Raising a lower bound a few operators at a time: one C–H σ bond and one Na–C σ bond of methylsodium with its C–H5 bond stretched to 2.05 Å

Methylsodium (CH₃Na, SMILES [Na]C), with its C–H5 bond stretched from 1.09 to 2.05 Å. Bond lengths in Å: Na–C 2.33. We keep 4 electrons in 4 localized RHF/cc-pVDZ orbitals, and freeze the other 16. Filled in the mean field: 1 = σ(Na–C), 2 = σ(C–H5). Empty: 3 = σ*(Na–C), 4 = σ*(C–H5).

Let a_p and b_p remove an up and a down electron from orbital p, and E_pq = a_p†a_q + b_p†b_q. Then H = Σ h_pq E_pq + ½ Σ (pq|rs) (E_pq E_rs − δ_qr E_ps) is defined by these rounded integrals, with h_pq = h_qp and (pq|rs) = (qp|rs) = (rs|pq). Any others are set to zero. That can drop small repulsion integrals, apart from their mean field, which we add to h. With that and the rounding, this H is only a model of the active space. Energies are in millihartree.
h11 = −1507, h22 = −1295, h33 = −753, h44 = −1259, h12 = −86, h13 = 178, h14 = −47, h23 = 25, h24 = −147, h34 = 34
(11|11) = 556, (11|22) = 296, (11|33) = 287, (11|44) = 416, (22|22) = 436, (22|33) = 199, (22|44) = 420, (33|33) = 217, (33|44) = 237, (44|44) = 511
(12|12) = 16, (13|13) = 50, (14|14) = 37, (23|23) = 5, (24|24) = 136, (34|34) = 8
(11|12) = 12, (11|13) = −101, (11|23) = −10, (11|24) = 111, (11|34) = −6, (22|12) = 21, (22|13) = −40, (22|14) = 26, (22|23) = −11, (22|24) = −52, (22|34) = 8, (33|12) = 4, (33|13) = −18, (33|23) = −5, (33|24) = 37, (33|34) = −3, (44|12) = 19, (44|13) = −82, (44|14) = 19, (44|23) = −15, (44|24) = 43, (44|34) = 3
(12|13) = −5, (12|14) = 23, (12|23) = −2, (12|24) = 5, (12|34) = −7, (13|14) = −4, (13|24) = −34, (13|34) = 2, (14|23) = −5, (14|34) = −12, (23|24) = 3, (23|34) = 2, (24|34) = −14

E₀ is the lowest energy of this finite-basis H for N↑ = 2 up and N↓ = 2 down electrons. Write u_p = a_p†a_p and d_p = b_p†b_p for the occupations. ⟨H⟩ is linear in the moments, the expectation values of normal-ordered products, which make up the reduced density matrices (RDMs). As H is real, we can take the state to be real, so that a product and its adjoint have the same moment. We also average every state over exchanging up and down, so that ⟨d1⟩ = ⟨u1⟩ and so on. Minimizing ⟨H⟩ over all values of the moments that meet a chosen set of necessary conditions is a semidefinite program, and gives a lower bound (the variational 2-RDM method, or bootstrap).

The N-representability conditions that we impose are:
- Sum rules: ⟨(N↑ − 2)X⟩ = ⟨(N↓ − 2)X⟩ = 0, where X is 1, a_p†a_q or b_p†b_q.
- Products of occupations have the moments of some probability distribution over determinants. Any other moment has the box bounds ±0.5.
- The square O†O has ⟨O†O⟩ ≥ 0 for every real combination O of the operators in a chosen basis, so that their moment matrix ⟨A†B⟩ is positive semidefinite. It has a block for each way of changing N↑ and N↓, up to exchanging them: a†a (with b†b and 1), a†b, aa, ba, a†a†, a†b†, a and a†. Complete blocks give the P (pair), Q (hole pair) and G (particle–hole) conditions.

This H is small enough to diagonalize, so we do that first. To make a trial state, we take the main kets of the exact lowest state, and optimize and round their amplitudes. This trial state, which we don't normalize, gives an upper bound. In its kets, pq creates the singlet pair a_p†b_q† + a_q†b_p†, and pp creates a_p†b_p†.
ψ = 100|11 22⟩ − 24|11 44⟩ + 7|11 24⟩ − 7|22 33⟩ + 6|13 24⟩ + 5|13 22⟩ − 4|22 44⟩ − 3|13 44⟩ + 3|14 23⟩ − 2|11 23⟩ + 2|33 44⟩ − |24 33⟩
Its energy is U ≈ −3503.447, and its correlation energy, counted from its first ket, is 43. The orbitals hold 1.97, 1.87, 0.03 and 0.13 electrons. By the gap we mean U minus the lower bound, and by a gain or loss a rise or fall of the lower bound. We also solve with complete blocks beforehand, and use that bound and E₀ to judge our progress and decide when to stop.

We start with the operators that come nearest to annihilating ψ, those whose ⟨A†A⟩ in ψ is under 0.2 times its average over all states with this number and spin:
Block a†a: all but the constant, u1, u2, a3†a1, a3†a2, a4†a1, a4†a2, d1, d2, b3†b1, b3†b2, b4†b1 and b4†b2
Block a†b: all but a2†b1, a2†b4, a3†b1, a3†b2, a3†b4, a4†b1 and a4†b2
Block aa: all but a2a1 and a4a1
Block ba: all but b1a1, b2a1, b4a1, b1a2, b2a2, b1a4 and b4a4
Block a†a†: all but a2†a3† and a3†a4†
Block a†b†: all but a2†b2†, a2†b3†, a3†b2†, a3†b3†, a3†b4†, a4†b3† and a4†b4†
Block a: a3, a4
Block a†: a1†, a2†
The bound is then −3995.

At each step we look for single operators or small groups that would rule out the current minimizer, and shortlist them, mainly by cheap estimates that use ψ. We try each candidate by solving again, and keep the one that raises the bound most per operator. Those that we show or work through are picked afterwards: the winner, and a sample that favours large gains and violations. Choices are made before rounding, and ties or very near ties are broken arbitrarily. Gains, losses and computed bounds follow from the rounded gaps, so a very small gain or loss shows as zero. Moments, matrix entries, weights and other diagnostics are each rounded from unrounded values, so they can disagree in the last digits, or show as zero when small. Numbers are computed in floating point unless they are called proved. Proved bounds are rounded outwards, and the windows between them come from the printed numbers, as do percentages. By the minimizer we mean the optimal moments, taken near their analytic centre if they aren't unique.

The dual solution is a certificate: it writes ⟨H⟩ as the bound plus nonnegative terms, such as weighted squares. A term's slack is its value in ψ, so the slacks add up to the gap and show where the bound, or ψ, falls short. In a tight certificate, an operator's square can therefore have a large weight only if the operator nearly annihilates ψ. A certificate's split into squares isn't unique, so squares that we quote in different places can come from different splits. In tables, O combines the new operators, and perhaps some already in the basis, so that its square has a negative average at the minimizer.

Step 1. The gap is 492. We try 48 candidates, and show 9.
Slack in each block or other part of the certificate, leaving out any that rounds to zero: box bounds 392, determinants 64, a†a 28, a†b 5, ba 1, a†b† 2.
Terms with most slack, taking at most one from each block: 272(0.5 + ⟨a2†b2†b4a4⟩) has 75; 136(0.5 − ⟨a1†b2†b4a3⟩) has 61; 60⟨u1u2d1d2⟩ has 55.
The off-diagonal moments that lower the minimizer's energy most, relative to ψ, are ⟨d1a2†a4⟩ = −0.5 (0.05 in ψ; coefficient 444 in ⟨H⟩, counting every term with this moment), ⟨d1a1†a3⟩ = 0.5 (0.06 in ψ; coefficient −404 in ⟨H⟩), ⟨u1a2†a4⟩ = −0.36 (0.05 in ψ; coefficient 352 in ⟨H⟩) and ⟨d2a2†a4⟩ = 0.5 (0.07 in ψ; coefficient −208 in ⟨H⟩).
add | O | ⟨O†O⟩ | in ψ | gain
a4†a2 | a4†a2 − 0.9 a4†a3 + 0.8 b2†b4 | −1.0 | 0.65 | 240
b3†b1 | b3†b1 − 0.9 a2†a4 − 0.9 b2†b4 | −1.1 | 1.0 | 167
b4†b2 | b4†b2 − 0.9 b4†b3 + 0.8 a2†a4 | −1.0 | 0.65 | 240
a2†b1, a3†b1, a4†b1 | a2†b1 + 0.9 a3†b1 − 0.8 a4†b1 | −1.7 | 1.6 | 196
a2†b4 | a2†b4 + 0.8 a2†b2 | −0.78 | 0.033 | 133
b2a2 | b2a2 + 0.7 b3a3 + 0.6 b4a3 | −1.1 | 0.93 | 62
a2†a3† | a2†a4† + 0.4 a1†a4† − 0.3 a2†a3† | −0.034 | 0.0036 | 4
a2†b2† | a2†b2† − 0.8 a2†b4† | −1.0 | 0.03 | 153
a3†b2† | a1†b2† + 0.8 a3†b2† + 0.7 a1†b4† | −0.24 | 0.024 | 9
We keep a4†a2, which moves an electron from σ(C–H5) to σ*(C–H5). The new certificate has a4†a2 in the square of a4†a2 + 0.89 b2†b4 + 0.74 a2†a4 + 0.55 d4 + …, with weight 152, and its cross terms with a4†a2 supply all of the coefficient 272 of ⟨a2†b2†b4a4⟩ in ⟨H⟩.

Step 2. The gap is 252.1. We try 42 candidates, and show 9.
Terms with most slack: the square of a4†a2 + 0.81 b2†b4 + 0.75 a2†a4 + 0.61 d4 + … with weight 149 has 94; 100(0.5 + ⟨a1†b1†b3a3⟩) has 43; 74(0.5 + ⟨a1†b1†b4a4⟩) has 34.
(a) The minimizer has ⟨d2a2†a4⟩ = 0.5 (0.07 in ψ; coefficient −208 in ⟨H⟩), ⟨u2d2⟩ = 0.44 (0.93 in ψ), ⟨u2⟩ = 0.72, ⟨u4⟩ = 0.32, ⟨u2d4⟩ = 0.25 and ⟨a2†a4⟩ = 0.00. For O = a2†b2† − 0.8 a2†b4†,
⟨O†O⟩ = [1 − 2⟨u2⟩ + ⟨u2d2⟩] + 0.64[1 − ⟨u2⟩ − ⟨u4⟩ + ⟨u2d4⟩] − 1.6[⟨d2a2†a4⟩ − ⟨a2†a4⟩] = 0.00 + 0.13 − 0.80 = −0.67, against 0.032 in ψ.
Adding a2†b2† would constrain ⟨d2a2†a4⟩, whose box-bound term has slack 27. It gains 109.9.
(b) For O = a2†b4 + 0.8 a2†b2,
⟨O†O⟩ = [⟨u4⟩ − ⟨u2d4⟩] + 0.64[⟨u2⟩ − ⟨u2d2⟩] + 1.6[⟨a2†a4⟩ − ⟨d2a2†a4⟩] = 0.07 + 0.18 − 0.80 = −0.55, against 0.033 in ψ.
Adding a2†b4 would constrain ⟨d2a2†a4⟩, whose box-bound term has slack 27. It gains 85.2.
(c) The minimizer has ⟨d1a1†a3⟩ = 0.5 (0.06 in ψ; coefficient −404 in ⟨H⟩), ⟨u1⟩ = 0.46 (0.99 in ψ), ⟨a1†b1†b3a3⟩ = −0.5 (−0.07 in ψ; coefficient 100 in ⟨H⟩), ⟨u3⟩ = 0.50, ⟨u1u3⟩ = 0.03, ⟨u1d1⟩ = 0.02 and ⟨a1†a3⟩ = 0.35. For O = b1†b3 + 0.9 a3†a1 − 0.8 d1 − 0.5 u1,
⟨O†O⟩ = [⟨u3⟩ − ⟨u1u3⟩] + 0.81[⟨u1⟩ − ⟨u1u3⟩] + 0.89⟨u1⟩ + 1.8⟨a1†b1†b3a3⟩ − 1.6⟨a1†a3⟩ − 2.44⟨d1a1†a3⟩ + 0.8⟨u1d1⟩ = 1.23 (diagonal) − 2.66 (cross terms) = −1.43, against 2.1 in ψ.
Adding u1, a3†a1 and d1 would constrain ⟨a1†b1†b3a3⟩, ⟨a1†b1†b4a3⟩ and ⟨d1a1†a3⟩, whose box-bound terms have slack 43 + 8 + 2 = 53. They gain 120.2, and separately they gain 19.5, 48.6 and 18.8.
Gains from other candidates: u1 → 19.5; d2 → 58.9; a3†b1 → 43.5; b1a1 → 47.5; b2a1 → 8.6; b4a4 → 0.7.
We keep a2†b2†, which puts a pair into σ(C–H5). The new certificate has a2†b2† in the square of a2†b2† − 0.49 a2†b4† − 0.49 a4†b2† + 0.1 a1†b2† + 0.1 a2†b1† + …, with weight 214, and its cross terms with a2†b2† supply −88 of the coefficient −344 of ⟨a1†a2⟩ in ⟨H⟩.

Step 3. The gap is 142.2. We try 39 candidates.
Slack by part: box bounds 102, a†a 30, a†b 2, a†b† 8.
Terms with most slack: 100(0.5 + ⟨a1†b1†b3a3⟩) has 43; 74(0.5 + ⟨a1†b1†b4a4⟩) has 34.
As a check, we then solve for each operator not yet in block a†a, with these gains: the constant → 2.1; u1 → 2.1; u2 → 3.0; a3†a1 → 49.3; a3†a2 → 15.2; a4†a1 → 47.0; d1 → 2.0; d2 → 2.9; b3†b1 → 47.4; b3†b2 → 15.1; b4†b1 → 47.0; b4†b2 → 9.0.
And for each not yet in block a†b: a2†b1 → 1.4; a2†b4 → 0.9; a3†b1 → 41.8; a3†b2 → 5.1; a3†b4 → 5.3; a4†b1 → 36.7; a4†b2 → 10.1.
And for each not yet in block aa: a2a1 → 1.4; a4a1 → 1.5.
And for each not yet in block ba: b1a1 → 37.7; b2a1 → 9.8; b4a1 → 1.0; b1a2 → 9.8; b2a2 → 3.9; b1a4 → 1.0; b4a4 → 0.5.
And for each not yet in block a†a†: a2†a3† → 1.5; a3†a4† → 1.4.
And for each not yet in block a†b†: a2†b3† → 5.9; a3†b2† → 5.9; a3†b3† → 38.8; a3†b4† → 18.1; a4†b3† → 18.1; a4†b4† → 44.2.
And for each not yet in block a: a1 → 0.7; a2 → 0.0.
And for each not yet in block a†: a3† → 0.8; a4† → 0.0.
The best of these is also the best of our candidates. We keep a3†a1, which moves an electron from σ(Na–C) to σ*(Na–C).

Step 4. The gap is 92.9. We try 41 candidates, and show 6.
Slack by part: box bounds 49, a†a 34, a†b 1, a†a† 1, a†b† 8.
Off the diagonal, the energy is lowered most by ⟨d1a2†a4⟩ = −0.06 (0.05 in ψ; coefficient 444 in ⟨H⟩), ⟨u1a2†a4⟩ = −0.05 (0.05 in ψ; coefficient 352 in ⟨H⟩) and ⟨a1†b1†b4a4⟩ = −0.5 (−0.04 in ψ; coefficient 74 in ⟨H⟩).
The minimizer has ⟨a1†b4†b2a3⟩ = −0.088 (−0.01 in ψ; coefficient −136 in ⟨H⟩), ⟨u1d4⟩ = 0.071 and ⟨u2d3⟩ = 0.046. For O = b2a3 + 0.9 b4a1,
⟨O†O⟩ = ⟨u2d3⟩ + 0.81⟨u1d4⟩ + 1.8⟨a1†b4†b2a3⟩ = 0.046 + 0.058 − 0.158 = −0.054, against 0.048 in ψ.
Adding b4a1 gains 1.1.
Other candidates:
add | O | ⟨O†O⟩ | in ψ | gain
a4†a1 | b1†b4 − b2†b3 + 0.8 a4†a1 | −0.95 | 0.50 | 38.4
b4†b1 | a1†a4 − a2†a3 + 0.8 b4†b1 | −0.95 | 0.50 | 37.6
a4†b1 | a1†b4 − 0.5 a4†b1 | −0.23 | 0.20 | 22.7
a2†b3† | a4†b1† + 0.9 a2†b3† + 0.8 a2†b1† | −0.18 | 0.034 | 7.6
a4†b4† | a1†b1† + 0.5 a4†b4† | −0.28 | 0.20 | 48.5
We keep a4†b4†, which puts a pair into σ*(C–H5). To see why a2†b2† and a4†b4† go together, note that a2†b2†|11 44⟩ = a4†b4†|11 22⟩. These kets have amplitudes −24 and 100 in ψ, so they cancel in a2†b2† + 0.24 a4†b4†. Its square averages to 0.00064 in ψ, against 0.055 for a2†b2† alone. The new certificate has a4†b4† in the square of a2†b2† + 0.65 a1†b1† − 0.31 a2†b4† + 0.29 a4†b4† + …, with weight 197, and its cross terms with a4†b4† supply all of the coefficient 74 of ⟨a1†b1†b4a4⟩ in ⟨H⟩.

Step 5. The gap is 44.4. We try 37 candidates, and show 11.
Terms with most slack: the square of b1†b3 − 0.61 b2†b4 + 0.54 d3 + 0.39 a3†a1 + … with weight 115 has 10; 20(0.5 − ⟨a1†b2†b3a4⟩) has 9; 10(0.5 + ⟨a2†b2†b3a3⟩) has 5.
(a) The minimizer has ⟨a2†b2†b3a3⟩ = −0.5 (0.00 in ψ; coefficient 10 in ⟨H⟩), ⟨a1†b2†b3a4⟩ = 0.5 (0.03 in ψ; coefficient −20 in ⟨H⟩), ⟨u2⟩ = 0.89, ⟨u3⟩ = 0.09, ⟨u4⟩ = 0.10, ⟨u1u4⟩ = 0.05, ⟨u2u3⟩ = 0.04 and ⟨a1†a3†a4a2⟩ = 0.00. For O = b1†b4 − b2†b3 − 0.8 a3†a2,
⟨O†O⟩ = [⟨u4⟩ − ⟨u1u4⟩] + [⟨u3⟩ − ⟨u2u3⟩] + 0.64[⟨u2⟩ − ⟨u2u3⟩] + 2⟨a1†a3†a4a2⟩ − 1.6⟨a1†b2†b3a4⟩ + 1.6⟨a2†b2†b3a3⟩ = 0.05 + 0.05 + 0.54 + 0.00 − 0.80 − 0.80 = −0.96, against 0.56 in ψ.
Adding a3†a2 gains 16.4.
(b) The minimizer has ⟨u1⟩ = 0.92, ⟨u1d2⟩ = 0.86 and ⟨u3d4⟩ = 0.06. For O = a1†b2† − 0.5 a4†b3†,
⟨O†O⟩ = [1 − ⟨u1⟩ − ⟨u2⟩ + ⟨u1d2⟩] + 0.25[1 − ⟨u3⟩ − ⟨u4⟩ + ⟨u3d4⟩] − ⟨a1†b2†b3a4⟩ = 0.05 + 0.22 − 0.50 = −0.23, against 0.21 in ψ.
Adding a4†b3† gains 8.7.
Gains from other candidates: the constant → 2.8; u2 → 3.4; b3†b2 → 16.4; b4†b2 → 9.9; a2†b4 → 0.8; a4†b2 → 9.8; b1a2 → 5.9; b2a2 → 5.2; a3†b4† → 8.7.
We keep a3†a2, which moves an electron from σ(C–H5) to σ*(Na–C). The new certificate has a3†a2 in the square of a1†a4 − 0.51 b1†b4 − 0.44 b3†b4 + 0.31 a3†a2 + …, with weight 64, and its cross terms with a3†a2 supply all of the coefficient −20 of ⟨a1†b2†b3a4⟩ in ⟨H⟩.

Step 6. The gap is 27.95. We try 39 candidates, and show 14.
Terms with most slack: the square of b1†b3 + 0.62 d3 − 0.53 b2†b4 − 0.37 d4 + … with weight 136 has 10; the square of a1†b1† − 0.49 a1†b4† − 0.49 a4†b1† + 0.41 a2†b2† + … with weight 124 has 2.1.
(a) The minimizer has ⟨a1†b1†b3a3⟩ = −0.226 (−0.07 in ψ; coefficient 100 in ⟨H⟩), ⟨u1d1⟩ = 0.86 and ⟨u3d3⟩ = 0.021. For O = b3a3 + 0.3 b1a1,
⟨O†O⟩ = ⟨u3d3⟩ + 0.09⟨u1d1⟩ + 0.6⟨a1†b1†b3a3⟩ = 0.021 + 0.077 − 0.136 = −0.038, against 0.051 in ψ.
Adding b1a1 gains 2.05.
(b) The minimizer has ⟨a1†a2†a4a3⟩ = 0.18 (0.03 in ψ; coefficient −116 in ⟨H⟩) and ⟨a1†b1†b3a3⟩ = −0.23 (−0.07 in ψ; coefficient 100 in ⟨H⟩). For A = b1†b3, B = a2†a4, C = a3†a1 and D = b4†b2,
⟨A†A⟩ = ⟨u3⟩ − ⟨u1u3⟩ = 0.074
⟨A†B⟩ = ⟨a1†b4†b2a3⟩ = −0.057, ⟨B†B⟩ = ⟨u4⟩ − ⟨u2u4⟩ = 0.102
⟨A†C⟩ = ⟨a1†b1†b3a3⟩ = −0.226, ⟨B†C⟩ = ⟨a1†a2†a4a3⟩ = 0.183, ⟨C†C⟩ = ⟨u1⟩ − ⟨u1u3⟩ = 0.91
⟨A†D⟩ = ⟨a1†a2†a4a3⟩ = 0.183, ⟨B†D⟩ = ⟨a2†b2†b4a4⟩ = −0.252, ⟨C†D⟩ = ⟨a1†b4†b2a3⟩ = −0.06, ⟨D†D⟩ = ⟨u2⟩ − ⟨u2u4⟩ = 0.88
So O = A − 0.8B + 0.4C − 0.4D has ⟨O†O⟩ = −0.070, against 0.13 in ψ.
Adding b4†b2 gains 7.36.
Gains from other candidates: u1, u2 and b4†b2 → 17.37; u2, d1 and b4†b2 → 17.35; a4†a1 → 2.45; d2 → 3.00; b3†b1 → 6.24; a3†b4 → 3.68; a4†b1 → 0.10; a4†b2 → 1.88; b1a4 → 1.59; a3†b2† → 4.47; a3†b3† → 5.05; a4†b3† → 1.29.
We keep b4†b2, which moves an electron from σ(C–H5) to σ*(C–H5). Note that a2†a4|11 44⟩ = b4†b2|11 22⟩. These kets have amplitudes −24 and 100 in ψ, so they cancel in a2†a4 + 0.24 b4†b2. Its square averages to 0.010 in ψ, against 0.063 for a2†a4 alone. The new certificate has b4†b2 in the square of a2†a4 − 0.98 b1†b3 + 0.7 b2†b4 + 0.44 b4†b2 + …, with weight 86, and its cross terms with b4†b2 supply −74 of the coefficient −116 of ⟨a1†a2†a4a3⟩ in ⟨H⟩.

Step 7. The gap is 20.59. We try 37 candidates, and show 9.
Slack by part: determinants 0.4, a†a 14.9, a†b 0.9, aa 0.2, ba 0.1, a†a† 0.2, a†b† 3.9.
(a) The minimizer has ⟨a2†a4⟩ = 0.121 (0.05 in ψ; coefficient −588 in ⟨H⟩), ⟨a1†b4†b2a3⟩ = −0.044 (−0.01 in ψ; coefficient −136 in ⟨H⟩), ⟨u2⟩ = 0.890 (0.94 in ψ), ⟨u4⟩ = 0.101, ⟨u1d2⟩ = 0.857, ⟨u1d4⟩ = 0.065, ⟨u3d4⟩ = 0.049, ⟨d1a2†a4⟩ = 0.092 and ⟨d4a1†a3⟩ = 0.029. For O = a1†b2 − 0.8 a1†b4 − 0.8 a3†b4,
⟨O†O⟩ = [⟨u2⟩ − ⟨u1d2⟩] + 0.64[⟨u4⟩ − ⟨u1d4⟩] + 0.64[⟨u4⟩ − ⟨u3d4⟩] − 1.6[⟨a2†a4⟩ − ⟨d1a2†a4⟩] + 1.6⟨a1†b4†b2a3⟩ − 1.28⟨d4a1†a3⟩ = 0.033 + 0.023 + 0.033 − 0.046 − 0.070 − 0.037 = −0.064, against 0.027 in ψ.
Adding a3†b4 gains 2.19.
(b) The minimizer has ⟨d2a2†a4⟩ = 0.160 (0.07 in ψ; coefficient −208 in ⟨H⟩), ⟨a2†b2†b4a4⟩ = −0.255 (−0.224 in ψ; coefficient 272 in ⟨H⟩), ⟨u2u4⟩ = 0.004 and ⟨a2†b4†b2a4⟩ = −0.005. For O = a2†a4 + 0.4 b2†b4 − 0.3 u2 + 0.3 b4†b2,
⟨O†O⟩ = 1.16[⟨u4⟩ − ⟨u2u4⟩] + 0.09⟨u2⟩ + 0.09[⟨u2⟩ − ⟨u2u4⟩] + 0.8⟨a2†b4†b2a4⟩ − 0.6⟨a2†a4⟩ + 0.6⟨a2†b2†b4a4⟩ − 0.42⟨d2a2†a4⟩ = 0.272 (diagonal) − 0.297 (cross terms) = −0.025, against 0.054 in ψ.
Adding u2 gains 5.16.
Gains from other candidates: d2 → 4.89; a2†b4, a3†b4 and a4†b2 → 6.64; a4†b2 → 2.58; b1a1, b2a2 and b4a4 → 8.67; b2a2 and b4a4 → 6.55; a2†a3† → 1.38; a2†b3† → 2.27.
We keep u2, which counts the up electrons in σ(C–H5).

Step 8. The gap is 15.43. We try 33 candidates, and show 9.
Terms with most slack: the square of b1†b3 − 0.6 b2†b4 − 0.43 u4 + 0.42 d3 + … with weight 193 has 5.7; the square of a1†b1† + 0.62 a2†b2† − 0.45 a1†b4† − 0.45 a4†b1† + … with weight 121 has 2.0.
Off the diagonal, the energy is lowered most by ⟨a1†b1†b3a3⟩ = −0.18 (−0.07 in ψ; coefficient 100 in ⟨H⟩), ⟨a1†a2⟩ = 0.027 (0.001 in ψ; coefficient −344 in ⟨H⟩) and ⟨d1a2†a4⟩ = 0.030 (0.048 in ψ; coefficient 444 in ⟨H⟩).
add | O | ⟨O†O⟩ | in ψ | gain
1 | b2†b4 − 0.9 u2 − 0.9 u4 + 0.3 a4†a2 + 0.8 | −0.014 | 0.013 | 4.85
u1 | b2†b4 − 0.6 u2 + 0.5 u1 − 0.4 u4 + 0.3 a4†a2 | −0.012 | 0.013 | 4.85
d1 | a2†a4 − 0.6 u2 + 0.5 d1 − 0.3 b1†b4 + 0.3 b4†b2 − 0.3 d4 | −0.012 | 0.012 | 4.83
b4†b1 | a2†a4 − 0.9 a1†a4 + 0.8 a2†a3 + 0.6 b4†b3 − 0.3 b4†b1 + 0.3 b4†b2 | −0.019 | 0.059 | 1.58
a3†b1 | a1†b3 − 0.2 a3†b1 | −0.018 | 0.017 | 1.61
a3†b4 | a1†b2 − 0.7 a1†b4 − 0.7 a3†b4 | −0.026 | 0.022 | 0.87
b1a1 | b3a3 + 0.2 b1a1 | −0.019 | 0.016 | 0.88
a3†b3† | a1†b1† + 0.2 a3†b3† + 0.1 a4†b4† | −0.028 | 0.020 | 2.67
a3†b4† | a2†b1† + 0.7 a4†b1† + 0.6 a1†b1† + 0.4 a2†b4† − 0.2 a3†b4† | −0.011 | 0.034 | 1.16
We keep the constant.

Step 9. The gap is 10.58. We try 35 candidates, and show 7.
Slack by part: a†a 8.3, a†b 0.2, aa 0.1, ba 0.2, a†a† 0.1, a†b† 1.7.
Terms with most slack: the square of b1†b3 − 0.69 b2†b4 − 0.51 a2†a4 + 0.45 d3 + … with weight 209 has 3.8; the square of a1†b1† + 0.43 a2†b2† − 0.27 a1†b3† − 0.27 a3†b1† + … with weight 173 has 1.2.
(a) The minimizer has ⟨u1d1⟩ = 0.93 (0.98 in ψ) and ⟨a1†b1†b3a3⟩ = −0.15 (−0.07 in ψ; coefficient 100 in ⟨H⟩). For A = a1†b1†, B = a3†b3† and C = a4†b4†,
⟨A†A⟩ = 1 − 2⟨u1⟩ + ⟨u1d1⟩ = 0.014
⟨A†B⟩ = ⟨a1†b1†b3a3⟩ = −0.146, ⟨B†B⟩ = 1 − 2⟨u3⟩ + ⟨u3d3⟩ = 0.93
⟨A†C⟩ = ⟨a1†b1†b4a4⟩ = −0.09, ⟨B†C⟩ = ⟨a3†b3†b4a4⟩ = −0.01, ⟨C†C⟩ = 1 − 2⟨u4⟩ + ⟨u4d4⟩ = 0.91
So O = A + 0.2B + 0.1C has ⟨O†O⟩ = −0.017, against 0.020 in ψ.
Adding a3†b3† gains 2.39.
(b) The minimizer has ⟨a1†b2†b3a4⟩ = 0.11 (0.03 in ψ; coefficient −20 in ⟨H⟩) and ⟨a1†b1†b4a4⟩ = −0.09 (−0.04 in ψ; coefficient 74 in ⟨H⟩). For A = b1†b4, B = b2†b3, C = a3†a2 and D = a4†a1,
⟨A†A⟩ = ⟨u4⟩ − ⟨u1u4⟩ = 0.024
⟨A†B⟩ = −⟨a1†a3†a4a2⟩ = −0.0031, ⟨B†B⟩ = ⟨u3⟩ − ⟨u2u3⟩ = 0.023
⟨A†C⟩ = ⟨a1†b2†b3a4⟩ = 0.112, ⟨B†C⟩ = ⟨a2†b2†b3a3⟩ = −0.061, ⟨C†C⟩ = ⟨u2⟩ − ⟨u2u3⟩ = 0.91
⟨A†D⟩ = ⟨a1†b1†b4a4⟩ = −0.094, ⟨B†D⟩ = ⟨a1†b2†b3a4⟩ = 0.112, ⟨C†D⟩ = −⟨a1†a3†a4a2⟩ = 0.00, ⟨D†D⟩ = ⟨u1⟩ − ⟨u1u4⟩ = 0.91
So O = A − 0.9B − 0.2C + 0.2D has ⟨O†O⟩ = −0.024, against 0.047 in ψ.
Adding a4†a1 gains 2.02.
Gains from other candidates: b3†b1 → 0.36; a3†b1 → 0.57; a4†b2 → 0.22; b1a1 → 0.97; a2†b3† → 0.41.
We keep a3†b3†, which puts a pair into σ*(Na–C). Note that a1†b1†|22 33⟩ = a3†b3†|11 22⟩. These kets have amplitudes −7 and 100 in ψ, so they cancel in a1†b1† + 0.07 a3†b3†. Its square averages to 0.0015 in ψ, against 0.0065 for a1†b1† alone. The new certificate has a3†b3† in the square of a1†b1† + 0.31 a2†b2† + 0.18 a4†b4† + 0.09 a3†b3† + …, with weight 210, and its cross terms with a3†b3† supply 38 of the coefficient 100 of ⟨a1†b1†b3a3⟩ in ⟨H⟩.

Step 10. The gap is 8.19. We try 33 candidates, and show 7.
(a) The minimizer has ⟨a1†b1†b3a3⟩ = −0.108 (−0.07 in ψ; coefficient 100 in ⟨H⟩), ⟨a3†b3†b4a4⟩ = −0.0083 (0.003 in ψ; coefficient 16 in ⟨H⟩), ⟨a1†b1†b4a4⟩ = −0.077 (−0.04 in ψ; coefficient 74 in ⟨H⟩), ⟨u1d1⟩ = 0.95, ⟨u3d3⟩ = 0.0146 and ⟨u4d4⟩ = 0.058. For O = b3a3 + 0.3 b4a4 + 0.14 b1a1,
⟨O†O⟩ = ⟨u3d3⟩ + 0.09⟨u4d4⟩ + 0.0196⟨u1d1⟩ + 0.6⟨a3†b3†b4a4⟩ + 0.28⟨a1†b1†b3a3⟩ + 0.084⟨a1†b1†b4a4⟩ = 0.0146 + 0.0052 + 0.0186 − 0.0050 − 0.0302 − 0.0065 = −0.0033, against 0.0082 in ψ.
Adding b1a1 and b4a4 gains 0.56, and separately they gain 0.23 and 0.05.
(b) The minimizer has ⟨a1†b2†b3a4⟩ = 0.10 (0.03 in ψ; coefficient −20 in ⟨H⟩) and ⟨a1†b1†b4a4⟩ = −0.08 (−0.04 in ψ; coefficient 74 in ⟨H⟩). For A = a2†a3, B = b4†b3, C = a1†a4 and D = b4†b1,
⟨A†A⟩ = ⟨u3⟩ − ⟨u2u3⟩ = 0.018
⟨A†B⟩ = ⟨a2†b3†b4a3⟩ = −0.0036, ⟨B†B⟩ = ⟨u3⟩ − ⟨u3u4⟩ = 0.014
⟨A†C⟩ = −⟨a1†a3†a4a2⟩ = −0.0017, ⟨B†C⟩ = ⟨a1†b3†b4a4⟩ = 0.006, ⟨C†C⟩ = ⟨u4⟩ − ⟨u1u4⟩ = 0.023
⟨A†D⟩ = ⟨a1†b2†b3a4⟩ = 0.104, ⟨B†D⟩ = ⟨a1†a3⟩ − ⟨u4a1†a3⟩ = 0.053, ⟨C†D⟩ = ⟨a1†b1†b4a4⟩ = −0.077, ⟨D†D⟩ = ⟨u1⟩ − ⟨u1u4⟩ = 0.91
So O = A + 0.9B − 0.7C − 0.2D has ⟨O†O⟩ = −0.017, against 0.021 in ψ.
Adding b4†b1 gains 1.74.
Gains from other candidates: a4†a1 → 1.72; a3†b1 → 0.09; a4a1 → 0.33; a2†b3† → 0.39; a3†b4† → 0.65.
We keep b4†b1, which moves an electron from σ(Na–C) to σ*(C–H5).

Step 11. The gap is 6.45. We try 31 candidates, and show 10.
Slack by part: determinants 0.1, a†a 5.0, a†b 0.2, ba 0.2, a†b† 1.0.
Off the diagonal, the energy is lowered most by ⟨d1a1†a3⟩ = 0.069 (0.058 in ψ; coefficient −404 in ⟨H⟩), ⟨a1†a2†a4a3⟩ = 0.053 (0.026 in ψ; coefficient −116 in ⟨H⟩) and ⟨a1†b1†b3a3⟩ = −0.100 (−0.070 in ψ; coefficient 100 in ⟨H⟩).
add | O | ⟨O†O⟩ | in ψ | gain
b3†b1 | (no short one found with round coefficients and a sizeable violation) | – | – | 0.67
a2†b1 | a4†b3 − 0.6 a1†b2 − 0.5 a2†b1 + 0.5 a2†b3 + 0.4 a4†b4 | −0.0067 | 0.012 | 0.19
a2†b1, a4†b1 | a4†b3 − 0.6 a1†b2 − 0.5 a2†b1 − 0.1 a4†b1 | −0.0058 | 0.012 | 0.39
a4†b1 | a4†b3 + 0.8 a4†b4 − 0.5 a1†b1 + 0.5 a1†b4 + 0.4 a2†b2 − 0.1 a4†b1 | −0.0021 | 0.011 | 0.04
a4a1 | a3a1 − 0.9 a4a2 − 0.6 a3a2 + 0.3 a4a1 | −0.0040 | 0.0035 | 0.16
b1a1, b2a2, b4a4 | b4a4 + 0.8 b3a3 + 0.3 b2a2 + 0.1 b1a1 | −0.019 | 0.0041 | 0.47
b1a4 | b4a2 − 0.9 b2a4 + 0.8 b3a2 + 0.8 b1a3 − 0.7 b3a1 + 0.4 b1a4 | −0.0060 | 0.012 | 0.14
a2†b3† | a4†b1† + 0.6 a1†b4† + 0.4 a2†b1† + 0.3 a2†b3† + 0.2 a1†b2† | −0.0021 | 0.010 | 0.34
a3†b2† | a1†b4† + 0.6 a4†b1† + 0.4 a1†b2† + 0.3 a3†b2† + 0.2 a2†b1† | −0.0021 | 0.010 | 0.34
a3†b4† | a1†b1† − 0.4 a1†b3† + 0.4 a2†b4† + 0.1 a4†b4† + 0.08 a3†b3† − 0.04 a3†b4† | −0.0011 | 0.0033 | 0.22
We keep b3†b1, which moves an electron from σ(Na–C) to σ*(Na–C).

Step 12. The gap is 5.78. We try 31 candidates, and show 10.
Terms with most slack: the square of b2†b4 − 0.77 u2 + 0.57 a2†a4 + 0.71 + … with weight 219 has 1.4; the square of a1†b1† + 0.36 a2†b2† − 0.27 a1†b4† − 0.27 a4†b1† + … with weight 174 has 0.7.
add | O | ⟨O†O⟩ | in ψ | gain
a2†b1, a4†b1 | a4†b3 − 0.3 a2†b1 + 0.2 a4†b4 − 0.07 a4†b1 | −0.0024 | 0.0066 | 0.26
a2†b4 | a2†b2 − 0.9 a4†b4 − 0.8 a1†b3 − 0.7 a2†b3 − 0.5 a4†b3 + 0.4 a2†b4 | −0.00079 | 0.018 | 0.01
a2†b4, a3†b1, a4†b2 | a1†b3 − a2†b4 + 0.3 a4†b2 − 0.2 a3†b1 | −0.026 | 0.012 | 0.32
a3†b4 | a1†b2 − 0.8 a1†b1 − 0.8 a3†b3 + 0.7 a4†b3 − 0.5 a1†b4 − 0.5 a3†b4 | −0.0064 | 0.017 | 0.09
a4a1 | a3a1 − 0.8 a4a2 − 0.5 a3a2 + 0.3 a4a1 | −0.0028 | 0.0032 | 0.13
b1a1, b2a2, b4a4 | b4a4 + 0.9 b3a3 + 0.3 b2a2 + 0.2 b1a1 | −0.024 | 0.014 | 0.49
b4a1 | b3a1 − b1a3 + 0.9 b2a3 + 0.5 b2a4 + 0.4 b4a1 − 0.4 b4a3 | −0.0062 | 0.010 | 0.20
a2†a3† | a2†a4† − 0.8 a1†a3† + 0.5 a1†a4† − 0.3 a2†a3† | −0.0028 | 0.0032 | 0.13
a2†b3† | a1†b1† − 0.6 a4†b1† − 0.4 a2†b1† − 0.3 a2†b2† − 0.3 a2†b3† + 0.12 a3†b3† | −0.0022 | 0.0071 | 0.29
a3†b2† | a1†b1† − 0.6 a1†b4† − 0.4 a1†b2† − 0.3 a2†b2† − 0.3 a3†b2† + 0.12 a3†b3† | −0.0022 | 0.0071 | 0.29
We keep a2†b3†, which puts a pair into σ(C–H5) and σ*(Na–C).

Steps 13 to 16, showing only what we keep:
step | gap | add | O | ⟨O†O⟩ | in ψ | gain
13 | 5.49 | a4†b3† | a1†b1† − 0.4 a4†b1† + 0.12 a3†b3† − 0.1 a2†b3† + 0.07 a4†b4† − 0.04 a4†b3† | −0.00047 | 0.0043 | 0.18
14 | 5.31 | b1a1, b2a2, b4a4 | b4a4 + 0.9 b3a3 + 0.3 b2a2 + 0.2 b1a1 | −0.022 | 0.014 | 0.45
15 | 4.86 | d1 | (no short one found with round coefficients and a sizeable violation) | – | – | 0.18
16 | 4.68 | a2†b4, a3†b1, a4†b2 | a1†b3 − a2†b4 + 0.3 a4†b2 − 0.2 a3†b1 | −0.034 | 0.012 | 0.57

With 20 operators added, the bound is −3507.56 and the gap is 4.11. We stop here, because little is left to gain in this way.

Gains from completing one block: a†a → 0.07; a†b → 0.18; aa → 0.08; ba → 0.14; a†a† → 0.08; a†b† → 0.00.
Completing every block, which gives all of P, Q and G, would leave a gap of 3.66. Adding the T1 and T2 conditions as well, ⟨O†O + OO†⟩ ≥ 0 for every cubic O, would leave 0.537.

To see which of the first 15 choices still matter, we take each out of the final basis in turn:
operators | gain when added | loss if removed now
a4†a2 | 240 | 1.67
a2†b2† | 109.9 | 1.50
a3†a1 | 49.3 | 0.52
a4†b4† | 48.5 | 3.06
a3†a2 | 16.4 | 0.07
b4†b2 | 7.36 | 1.67
u2 | 5.16 | 0.24
1 | 4.85 | 0.04
a3†b3† | 2.39 | 0.39
b4†b1 | 1.74 | 0.22
b3†b1 | 0.67 | 0.50
a2†b3† | 0.29 | 0.33
a4†b3† | 0.18 | 0.20
b1a1, b2a2, b4a4 | 0.45 | 0.54
d1 | 0.18 | 0.24

A cheaper search takes the candidate with the highest score per operator at each step, without trying the others. Let −v be the lowest eigenvalue that the candidate's block would have at the minimizer, and s the average in ψ of that eigenvector's square. From the same start, each score picks up to 13 operators, and stops sooner if it finds no candidate that fits. These are its picks, and the gap after each:
By the violation v: b2a2 → 430; b1a1 → 381; a2†b2† → 275.9; a4†a1 → 197.9; b4†b2 → 61.4; b4a4 → 36.3; b3†b1 → 26.28; a4†a2 → 18.47; a4†b4† → 10.76; a2†b1 → 9.95; a3†b3† → 8.72; a4†b2 → 8.40; a2†b3† → 7.43.
By the relative violation v/(v + s): a2†b2† → 339; a4†b4† → 223.5; a2†b4 → 218.2; a4†a2 → 96.6; a2†b3† → 90.9; a3†b1 → 40.9; a4†b2 → 36.2; a3†b3† → 25.07; a3†a1 → 14.97; b4†b2 → 10.71; d2 → 9.41; u1 → 6.39; a4†a1 → 5.61.
By their product v²/(v + s): a2†b2† → 339; a3†b4† → 262.8; a4†b4† → 152.6; a3†a1 → 65.6; b2a2 → 52.8; b4†b2 → 28.79; b4a4 → 22.49; b1a1 → 18.66; a4†a2 → 12.16; u2 → 11.04; b4†b1 → 9.29; u1 → 6.96; a3†b3† → 6.01.
The search above left 5.31 after 13 operators.

The sum-of-squares certificate for the conditions that we chose, rounded to rational numbers and verified in exact arithmetic, proves E₀ ≥ −3507.57. These are some of its main squares:
weight | operator | slack
213 | a1†b1† + 0.35 a4†b2† − 0.27 a3†b1† + 0.21 a2†b2† + … | 0.31
152 | a2†a4 + 0.78 b2†b4 + 0.53 d1 − 0.42 u2 + … | 0.90
118 | d3 + 0.75 d1 − 0.64 u4 − 0.5 a1†a2 + … | 0.59
102 | a2†b2† − 0.37 a2†b4† − 0.22 a4†b2† + 0.21 a4†b4† + … | 0.09
93 | b4a4 + 0.22 b2a2 + 0.2 b3a3 + 0.19 b4a2 + … | 0.10
40 | b2†b4 − 0.42 u2 + 0.38 a1†a2 + 0.32 b2†b3 + … | 0.16
Since a1†b1† puts an electron into the nearly full σ(Na–C), it nearly annihilates ψ, and its square averages to only 0.0065 there.

With the trial state, we have proved −3507.57 ≤ E₀ ≤ −3503.44, a window of 4.13, or 10% of ψ's correlation energy. Our earlier diagonalization gave E₀ ≈ −3503.98, so the lower bound is off by 3.59 and the upper by 0.54.